A lower bound from overlapping impurity models for quinoline in the Hubbard model

The molecule is C₉H₇N, with the SMILES c1ccc2ncccc2c1. Its 10 heavy atoms, numbered in that order, have one π orbital each, and the 11 bonds are 1–2–…–10, 1–10 and 4–9. The Hamiltonian is H = −t Σ hᵢⱼ + Σ εᵢnᵢ + U Σ nᵢ↑nᵢ↓, where hᵢⱼ = Σσ (c†ᵢσ cⱼσ + h.c.) hops along a bond. Here t = 1 and U = 2, so energies are in units of t. The site energy εᵢ is −0.5 on nitrogen 5, and 0 elsewhere.

We bound E₀, the lowest energy of this finite lattice model with 10 π electrons, by writing H as small impurity models plus free electrons.

Bounds are rounded outwards (lower ones down, upper ones up). Gaps and their percentages come from the printed numbers.

The Hückel levels are −2.363, −1.669, −1.384, −1, −0.703, 0.527, 1, 1.232, 1.593 and 2.267, so 10 free electrons close a shell below a gap of 1.230. The best determinant found gives −9.218 and a Lanczos vector of spin 0 over 63,504 determinants gives E₀ ≤ −9.875. The difference, 0.657, serves as the correlation energy.

Let P be the spin-summed density matrix of free electrons at a temperature τ. For τ = 0.5, the best of seven tried for single atoms, the chemical potential is −0.06 and the occupations, each rounded from its full value, are 1.98, 1.92, 1.87, 1.74, 1.57, 0.47, 0.22, 0.14, 0.07 and 0.02. In P, atom i is tied to just one other orbital, its bath fᵢ ∝ Σ Pᵢⱼcⱼ over j ≠ i. Since 2n↑n↓ = (n − 1)² + (n − 1), we take from H, for each atom, the two-orbital piece (nᵢ − 1)² − vΣσ(c†ᵢσfᵢσ + h.c.) + a(nᵢ − 1) + b(Σσ f†ᵢσfᵢσ − 1), with fᵢ normalized. What remains has no interaction, and the lowest energies of all the parts add up to a lower bound, although the fᵢ overlap. A piece's lowest energy is taken over all electron numbers. Below, fᵢ is row i of 100P, rounded and without its smallest entries; v, a and b are tuned; and the slack is the piece's mean in the trial state less its bound.

atom | fᵢ ∝ | v | a | b | energy ≥ | slack
1 | 58c₁₀ + 56c₂ − 15c₄ − 7c₈ + 5c₆ | 0.52 | 0.05 | 0.02 | −0.6542 | 0.046
2 | 58c₃ + 56c₁ − 15c₉ − 7c₅ + 5c₇ | 0.52 | 0.08 | 0.04 | −0.6543 | 0.046
3 | 58c₂ + 51c₄ − 17c₁₀ − 7c₆ − 3c₈ | 0.44 | 0.04 | 0.02 | −0.5122 | 0.060
4 | 51c₃ + 50c₅ + 46c₉ − 15c₁ − 15c₇ − 3c₆ | 0.64 | 0.09 | 0.03 | −0.8749 | 0.048
5 | 57c₆ + 50c₄ − 17c₈ − 7c₂ − 3c₁₀ | 0.44 | −0.42 | −0.11 | −0.5285 | 0.056
6 | 57c₅ + 57c₇ − 15c₉ − 7c₃ + 5c₁ − 3c₄ + 3c₈ | 0.49 | 0.06 | 0 | −0.6008 | 0.050
7 | 58c₈ + 57c₆ − 15c₄ − 7c₁₀ + 5c₂ | 0.49 | 0.03 | 0.03 | −0.6002 | 0.049
8 | 58c₇ + 51c₉ − 17c₅ − 7c₁ − 3c₃ + 3c₆ | 0.45 | 0.06 | 0.02 | −0.5299 | 0.059
9 | 51c₈ + 51c₁₀ + 46c₄ − 15c₂ − 15c₆ | 0.64 | 0.04 | 0 | −0.8745 | 0.048
10 | 58c₁ + 51c₉ − 17c₃ − 7c₇ − 3c₅ | 0.45 | 0.05 | 0.02 | −0.5298 | 0.059

The 10 pieces add up to at least −6.3593. H's one-body matrix less theirs has eigenvalues e = −1.1303, −0.5915, −0.3234, −0.0666, −0.0637, −0.0615, −0.0594, 0.1925, 0.4648 and 0.9890, and the remainder is Σ e(n − 1) over those orbitals, plus Σεᵢ + (U/2)(10 − 10) = −0.5. With 10 electrons Σ e(n − 1) is at least −3.701, so E₀ ≥ −0.5 − 3.701 − 6.3593 = −10.5603. The 10 pieces' slacks add up to 0.521, which is 76% of the 0.6853 between this and the upper bound. The pieces take so much hopping that the gap at the Fermi level shrinks from 1.230 to almost nothing in the remainder.

With P unrounded, τ sets how far the baths reach. A piece can also be a bond with its baths (orthogonalized to it and each other), any one-body terms and tuned shares of U. Each bound is found and verified in about 0.2 s for atoms and 0.9 s for bonds, and gaps are shares of the correlation energy.

τ | neighbours' share of Σ Pᵢⱼ², i ≠ j | E₀ ≥ from 10 atoms | gap | E₀ ≥ from 11 bonds | gap
0.1 | 86% | −10.699 | 125% | −10.224 | 53%
0.2 | 88% | −10.648 | 118% | −10.193 | 48%
0.3 | 90% | −10.594 | 109% | −10.146 | 41%
0.5 | 95% | −10.549 | 103% | −10.103 | 35%
0.7 | 97% | −10.602 | 111% | −10.100 | 34%
1 | 99% | −10.729 | 130% | −10.125 | 38%
2 | 99.9% | −10.971 | 167% | −10.206 | 50%

At τ = 0.7, the 14 connected triples with their baths (up to six orbitals, 35 s) give E₀ ≥ −9.976, a gap of 15%. Without baths, the bounds and gaps are −14.184 (656%) for atoms, −12.930 (465%) for bonds, −11.284 (214%) for triples and −10.360 (74%) for connected sets of four. At best, −9.976 ≤ E₀ ≤ −9.875. At other U, the best of those temperatures give:

U | best determinant | E₀ ≤ | τ | E₀ ≥ from atoms | gap | τ | E₀ ≥ from bonds | gap
0.5 | −12.9809 | −13.0213 | 0.1 | −13.0810 | 148% | 0.1 | −13.0421 | 51%
1 | −11.725 | −11.888 | 0.2 | −12.109 | 136% | 0.2 | −11.967 | 48%
4 | −5.628 | −6.894 | 1 | −8.268 | 109% | 1 | −7.310 | 33%
8 | −3.198 | −4.077 | 2 | −5.504 | 162% | 2 | −4.474 | 45%